A lower bound worked in full for AlH₃⁻ with Al–H1 at 3.3 Å, (3e, 3o)

The model geometry is C3v, with these bond lengths in Å: each Al–H 1.65. Angle: H1–Al–H2 111°. From there Al–H1 is set to 3.3 Å, the pieces moving rigidly. H is the Coulomb Hamiltonian of 3 electrons in the 3 natural orbitals of a ²A′ CASSCF/cc-pVDZ solution, with 7 inner orbitals (5 a′, 2 a″) kept full.

Orbitals (Cs labels; main atomic weights):
1 (a′): σ(Al–H1); H1 1s 65%, Al 3p 22%
2 (a′): on Al; Al 3p 62%, Al 3s 24%
3 (a′): σ*(Al–H1); Al 3p 58%, H1 1s 27%, non-valence 10%

With E_pq = Σ_σ a†_pσ a_qσ, and leaving out the constant energy of the nuclei and inner orbitals, H = Σ h_pq E_pq + ½ Σ (pq|rs)(E_pq E_rs − δ_qr E_ps). The integrals below, rounded to whole millihartrees (mEh), define this finite model, whose lower bounds say nothing about the continuum. Those not related to them by permutation symmetry are zero.
h₁₁ = −667, h₂₂ = −463, h₃₃ = −441, h₁₂ = −26, h₁₃ = −82, h₂₃ = −71
(11|11) = 384, (22|22) = 325, (33|33) = 335, (11|22) = 203, (11|33) = 338, (22|33) = 225
(12|12) = 33, (13|13) = 110, (23|23) = 30
(11|12) = 49, (11|13) = 94, (11|23) = 60, (12|13) = 49, (12|22) = −38, (12|23) = 17, (12|33) = 29, (13|22) = −18, (13|23) = 33, (13|33) = 59, (22|23) = −18, (23|33) = 42

Enclose its lowest doublet energy E by a trial state and a certificate short enough to check.

Energy bounds are rounded outwards (lower ones down, upper ones up), and floors on eigenvalues and the certificate's constant are rounded down. Gaps come from the printed energies.

The determinant Φ with occupations |210⟩ has E₀ = 2h₁₁ + h₂₂ + (11|11) + 2(11|22) − (12|12) = −1040. These orthogonal functions have its spin:
E₃₁²Φ/2, with coupling to Φ (13|13) = 110, lies −2h₁₁ + 2h₃₃ − (11|11) + (33|33) − 2(11|22) + 2(22|33) + (12|12) − (23|23) = 450 above it
E₂₁E₃₁Φ, with coupling to Φ (12|13) = 49, lies −2h₁₁ + h₂₂ + h₃₃ − (11|11) + (22|22) − 2(11|22) + 2(22|33) + (12|12) − (23|23) = 418 above it
E₃₁E₃₂Φ, with coupling to Φ (13|23) = 33
On Φ and these, H − E₀ has the lower triangle [0; 110, 450; 49, −47, 418; 33, 1, −17, 392]. The coefficients 1, −0.24, −0.14, −0.08 give E ≤ −1040 − 38.6792/1.0836 ≤ −1075.69. Full CI, which is numerically exact, gives E ≤ −1076.662, so the correlation energy E₀ − E is 36.662 mEh.

On 3 electrons, H is a sum over pairs of K = (h + h′)/2 + v, where h and h′ act on the pair's two electrons and v is their repulsion. A doublet has on average 1.5 singlet and 1.5 triplet pairs. Each costs at least K's lowest eigenvalue for its spin (the D condition). The normalized pair 11 has 2×(−667)/2 + 384 = −283.0, and 12 has (−667 − 463)/2 + 203 ± 33. Here are K's blocks, as rounded lower triangles, each with a floor on its eigenvalues that was proved by exact elimination.
Singlet 11, 12, 13, 22, 23, 33: [−283.0; 50.9, −329.0; 75.0, 73.5, −106.0; 33.0, −72.1, 24.0, −138.0; 69.3, −42.0, 49.0, −75.7, −197.0; 110.0, 46.7, 25.5, 30.0, 9.2, −106.0] ≥ −431.9
Triplet 12, 13, 23: [−395.0; −24.5, −326.0; 76.0, −17.0, −257.0] ≥ −431.1
So E ≥ −1.5×431.9 − 1.5×431.1 = −1294.5, a gap of 594% of the correlation energy.

Holes give the Q condition. The full shell has the Fock elements F₁₁ = −667 + 384 + 2×203 − 33 + 2×338 − 110 = 656, F₂₂ = −463 + 325 + 2×203 − 33 + 2×225 − 30 = 655, F₃₃ = −441 + 335 + 2×338 − 110 + 2×225 − 30 = 880, F₁₂ = 10, F₁₃ = 18 and F₂₃ = 24, and the energy tr(h + F) = 620. Its 3 holes have −F for h and the same repulsion, and form 1.5 singlet and 1.5 triplet pairs.
Singlet 11, 12, 13, 22, 23, 33: [−272.0; 62.2, −419.5; 120.2, 97.0, −320.0; 33.0, −60.8, 24.0, −330.0; 69.3, −10.0, 57.0, −42.4, −512.5; 110.0, 46.7, 70.7, 30.0, 42.4, −545.0] ≥ −604.3
Triplet 12, 13, 23: [−485.5; −1.0, −540.0; 44.0, −9.0, −572.5] ≥ −592.1
So E ≥ 620 − 1.5×604.3 − 1.5×592.1 = −1174.6, a gap of 267%.

Subtracting squares first does better. Let γ_pq = ⟨E_pq⟩ and Γ_pq,rs = Σ_στ ⟨a†_pσ a†_qτ a_sτ a_rσ⟩ = Γ_qp,sr = Γ_rs,pq in a real state, so that ⟨H⟩ = Σ h_pq γ_pq + ½ Σ (pr|qs) Γ_pq,rs. ‖B‖² is ⟨B†B⟩ summed over any spin components, and P†_pq = a†_p↑a†_q↓ + a†_q↑a†_p↓ (one term if p = q).
s₁ = ‖P†₁₁ + 0.64P†₁₃ + 0.25P†₃₃ + 0.18P†₂₃‖² = 1.9465 − 1.4096γ₁₁ − 0.0324γ₂₂ − 0.5045γ₃₃ − 0.2304γ₁₂ − 1.6γ₁₃ − 0.09γ₂₃ + 0.5Γ₁₁,₁₁ + 0.4096Γ₁₃,₁₃ + 0.4096Γ₁₃,₃₁ + 0.0324Γ₂₃,₂₃ + 0.0324Γ₂₃,₃₂ + 0.03125Γ₃₃,₃₃ + 1.28Γ₁₁,₁₃ + 0.36Γ₁₁,₂₃ + 0.25Γ₁₁,₃₃ + 0.2304Γ₁₃,₂₃ + 0.2304Γ₁₃,₃₂ + 0.32Γ₁₃,₃₃ + 0.09Γ₂₃,₃₃
s₂ = ‖P†₁₁ + 0.36P†₁₂ + 0.29P†₃₃ + 0.17P†₂₃‖² = 1.4011 − 1.1296γ₁₁ − 0.1585γ₂₂ − 0.113γ₃₃ − 0.72γ₁₂ − 0.1224γ₁₃ − 0.0986γ₂₃ + 0.5Γ₁₁,₁₁ + 0.1296Γ₁₂,₁₂ + 0.1296Γ₁₂,₂₁ + 0.0289Γ₂₃,₂₃ + 0.0289Γ₂₃,₃₂ + 0.04205Γ₃₃,₃₃ + 0.72Γ₁₁,₁₂ + 0.34Γ₁₁,₂₃ + 0.29Γ₁₁,₃₃ + 0.1224Γ₁₂,₂₃ + 0.1224Γ₁₂,₃₂ + 0.2088Γ₁₂,₃₃ + 0.0986Γ₂₃,₃₃
s₃ = ‖P†₁₃ + 0.71P†₁₁ + 0.61P†₁₂ + 0.26P†₃₃‖² = 3.3159 − 1.8762γ₁₁ − 0.3721γ₂₂ − 1.0676γ₃₃ − 0.8662γ₁₂ − 1.94γ₁₃ − 1.22γ₂₃ + 0.25205Γ₁₁,₁₁ + 0.3721Γ₁₂,₁₂ + 0.3721Γ₁₂,₂₁ + Γ₁₃,₁₃ + Γ₁₃,₃₁ + 0.0338Γ₃₃,₃₃ + 0.8662Γ₁₁,₁₂ + 1.42Γ₁₁,₁₃ + 0.1846Γ₁₁,₃₃ + 1.22Γ₁₂,₁₃ + 1.22Γ₁₂,₃₁ + 0.3172Γ₁₂,₃₃ + 0.52Γ₁₃,₃₃
s₄ = ‖P†₂₂ + 0.44P†₁₃ + 0.37P†₁₁ + 0.1P†₃₃‖² = 1.5341 − 0.3305γ₁₁ − γ₂₂ − 0.2036γ₃₃ − 0.4136γ₁₃ + 0.06845Γ₁₁,₁₁ + 0.1936Γ₁₃,₁₃ + 0.1936Γ₁₃,₃₁ + 0.5Γ₂₂,₂₂ + 0.005Γ₃₃,₃₃ + 0.3256Γ₁₁,₁₃ + 0.37Γ₁₁,₂₂ + 0.037Γ₁₁,₃₃ + 0.88Γ₁₃,₂₂ + 0.088Γ₁₃,₃₃ + 0.1Γ₂₂,₃₃
s₅ = ‖P†₂₂ − 0.8P†₁₃ − 0.69P†₁₂ − 0.11P†₂₃‖² = 3.2564 − 1.1161γ₁₁ − 1.4882γ₂₂ − 0.6521γ₃₃ + 1.204γ₁₂ − 0.1518γ₁₃ − 0.884γ₂₃ + 0.4761Γ₁₂,₁₂ + 0.4761Γ₁₂,₂₁ + 0.64Γ₁₃,₁₃ + 0.64Γ₁₃,₃₁ + 0.5Γ₂₂,₂₂ + 0.0121Γ₂₃,₂₃ + 0.0121Γ₂₃,₃₂ + 1.104Γ₁₂,₁₃ − 1.38Γ₁₂,₂₂ + 0.1518Γ₁₂,₂₃ + 1.104Γ₁₂,₃₁ + 0.1518Γ₁₂,₃₂ − 1.6Γ₁₃,₂₂ + 0.176Γ₁₃,₂₃ + 0.176Γ₁₃,₃₂ − 0.22Γ₂₂,₂₃
s₆ = ‖P†₁₃ + P†₂₂ + 0.27P†₁₂ + 0.14P†₂₃‖² = 3.185 − 1.0729γ₁₁ − 1.0925γ₂₂ − 1.0196γ₃₃ − 0.82γ₁₂ − 0.0756γ₁₃ − 0.82γ₂₃ + 0.0729Γ₁₂,₁₂ + 0.0729Γ₁₂,₂₁ + Γ₁₃,₁₃ + Γ₁₃,₃₁ + 0.5Γ₂₂,₂₂ + 0.0196Γ₂₃,₂₃ + 0.0196Γ₂₃,₃₂ + 0.54Γ₁₂,₁₃ + 0.54Γ₁₂,₂₂ + 0.0756Γ₁₂,₂₃ + 0.54Γ₁₂,₃₁ + 0.0756Γ₁₂,₃₂ + 2Γ₁₃,₂₂ + 0.28Γ₁₃,₂₃ + 0.28Γ₁₃,₃₂ + 0.28Γ₂₂,₂₃

In ⟨H⟩ − 106.3s₁ − 116.5s₂ − 40.6s₃ − 85.3s₄ − 28s₅ − s₆, these coefficients change:
constant: −1.9465×106.3 − 1.4011×116.5 − 3.3159×40.6 − 1.5341×85.3 − 3.2564×28 − 3.185×1 ≥ −729.99
γ₁₁: −667 + 1.4096×106.3 + 1.1296×116.5 + 1.8762×40.6 + 0.3305×85.3 + 1.1161×28 + 1.0729×1 ≈ −248.87
γ₂₂: −463 + 0.0324×106.3 + 0.1585×116.5 + 0.3721×40.6 + 85.3 + 1.4882×28 + 1.0925×1 ≈ −297.92
γ₃₃: −441 + 0.5045×106.3 + 0.113×116.5 + 1.0676×40.6 + 0.2036×85.3 + 0.6521×28 + 1.0196×1 ≈ −294.22
γ₁₂: −52 + 0.2304×106.3 + 0.72×116.5 + 0.8662×40.6 − 1.204×28 + 0.82×1 ≈ 58.65
γ₁₃: −164 + 1.6×106.3 + 0.1224×116.5 + 1.94×40.6 + 0.4136×85.3 + 0.1518×28 + 0.0756×1 ≈ 138.71
γ₂₃: −142 + 0.09×106.3 + 0.0986×116.5 + 1.22×40.6 + 0.884×28 + 0.82×1 ≈ −45.84
Γ₁₁,₁₁: 192 − 0.5×106.3 − 0.5×116.5 − 0.25205×40.6 − 0.06845×85.3 ≈ 64.53
Γ₁₂,₁₂: 203 − 0.1296×116.5 − 0.3721×40.6 − 0.4761×28 − 0.0729×1 ≈ 159.39
Γ₁₂,₂₁: 33 − 0.1296×116.5 − 0.3721×40.6 − 0.4761×28 − 0.0729×1 ≈ −10.61
Γ₁₃,₁₃: 338 − 0.4096×106.3 − 40.6 − 0.1936×85.3 − 0.64×28 − 1 ≈ 218.43
Γ₁₃,₃₁: 110 − 0.4096×106.3 − 40.6 − 0.1936×85.3 − 0.64×28 − 1 ≈ −9.57
Γ₂₂,₂₂: 162.5 − 0.5×85.3 − 0.5×28 − 0.5×1 = 105.35
Γ₂₃,₂₃: 225 − 0.0324×106.3 − 0.0289×116.5 − 0.0121×28 − 0.0196×1 ≈ 217.83
Γ₂₃,₃₂: 30 − 0.0324×106.3 − 0.0289×116.5 − 0.0121×28 − 0.0196×1 ≈ 22.83
Γ₃₃,₃₃: 167.5 − 0.03125×106.3 − 0.04205×116.5 − 0.0338×40.6 − 0.005×85.3 ≈ 157.48
Γ₁₁,₁₂: 98 − 0.72×116.5 − 0.8662×40.6 ≈ −21.05
Γ₁₁,₁₃: 188 − 1.28×106.3 − 1.42×40.6 − 0.3256×85.3 ≈ −33.49
Γ₁₁,₂₂: 33 − 0.37×85.3 ≈ 1.44
Γ₁₁,₂₃: 98 − 0.36×106.3 − 0.34×116.5 ≈ 20.12
Γ₁₁,₃₃: 110 − 0.25×106.3 − 0.29×116.5 − 0.1846×40.6 − 0.037×85.3 ≈ 38.99
Γ₁₂,₁₃: 120 − 1.22×40.6 − 1.104×28 − 0.54×1 ≈ 39.02
Γ₁₂,₂₂: −76 + 1.38×28 − 0.54×1 = −37.9
Γ₁₂,₂₃: 34 − 0.1224×116.5 − 0.1518×28 − 0.0756×1 ≈ 15.41
Γ₁₂,₃₁: 98 − 1.22×40.6 − 1.104×28 − 0.54×1 ≈ 17.02
Γ₁₂,₃₂: −36 − 0.1224×116.5 − 0.1518×28 − 0.0756×1 ≈ −54.59
Γ₁₂,₃₃: 66 − 0.2088×116.5 − 0.3172×40.6 ≈ 28.8
Γ₁₃,₂₂: 34 − 0.88×85.3 + 1.6×28 − 2×1 ≈ 1.74
Γ₁₃,₂₃: 58 − 0.2304×106.3 − 0.176×28 − 0.28×1 ≈ 28.3
Γ₁₃,₃₂: 66 − 0.2304×106.3 − 0.176×28 − 0.28×1 ≈ 36.3
Γ₁₃,₃₃: 118 − 0.32×106.3 − 0.52×40.6 − 0.088×85.3 ≈ 55.37
Γ₂₂,₂₃: −36 + 0.22×28 − 0.28×1 = −30.12
Γ₂₂,₃₃: 30 − 0.1×85.3 = 21.47
Γ₂₃,₃₃: 84 − 0.09×106.3 − 0.0986×116.5 ≈ 62.95
Sharing each, unrounded, among its equal moments gives new integrals, and a new K.
Singlet 11, 12, 13, 22, 23, 33: [−119.82; 5.85, −124.62; 25.36, 16.56, −62.69; 1.44, −6.06, 1.23, −87.22; 14.23, 15.09, 46.96, −37.51, −55.41; 38.99, 20.36, 88.19, 21.47, 28.30, 20.74] ≥ −130.78
Triplet 12, 13, 23: [−103.40; −0.46, −43.54; 0.32, 10.66, −101.07] ≥ −103.65
So E ≥ −729.99 − 1.5×130.78 − 1.5×103.65 ≥ −1081.64, a gap of 14%, and with the short trial state −1081.64 ≤ E ≤ −1075.69.

What each square buys, with the weights optimized afresh each time:
square | E ≥ with those up to it | E ≥ with all but it
s₁ | −1223.0 | −1123.2
s₂ | −1172.2 | −1114.9
s₃ | −1129.4 | −1097.4
s₄ | −1091.9 | −1123.0
s₅ | −1081.7 | −1091.9
s₆ | −1081.7 | −1081.7

A semidefinite program over all squares of aa, a†a† and a†a (DQG) certifies −1076.699 (a gap of 0.10%, in 0.01 s). Adding T1 and T2′, the sums of two squares of cubic operators whose three-electron terms cancel, gives −1076.663 (exact but for rounding).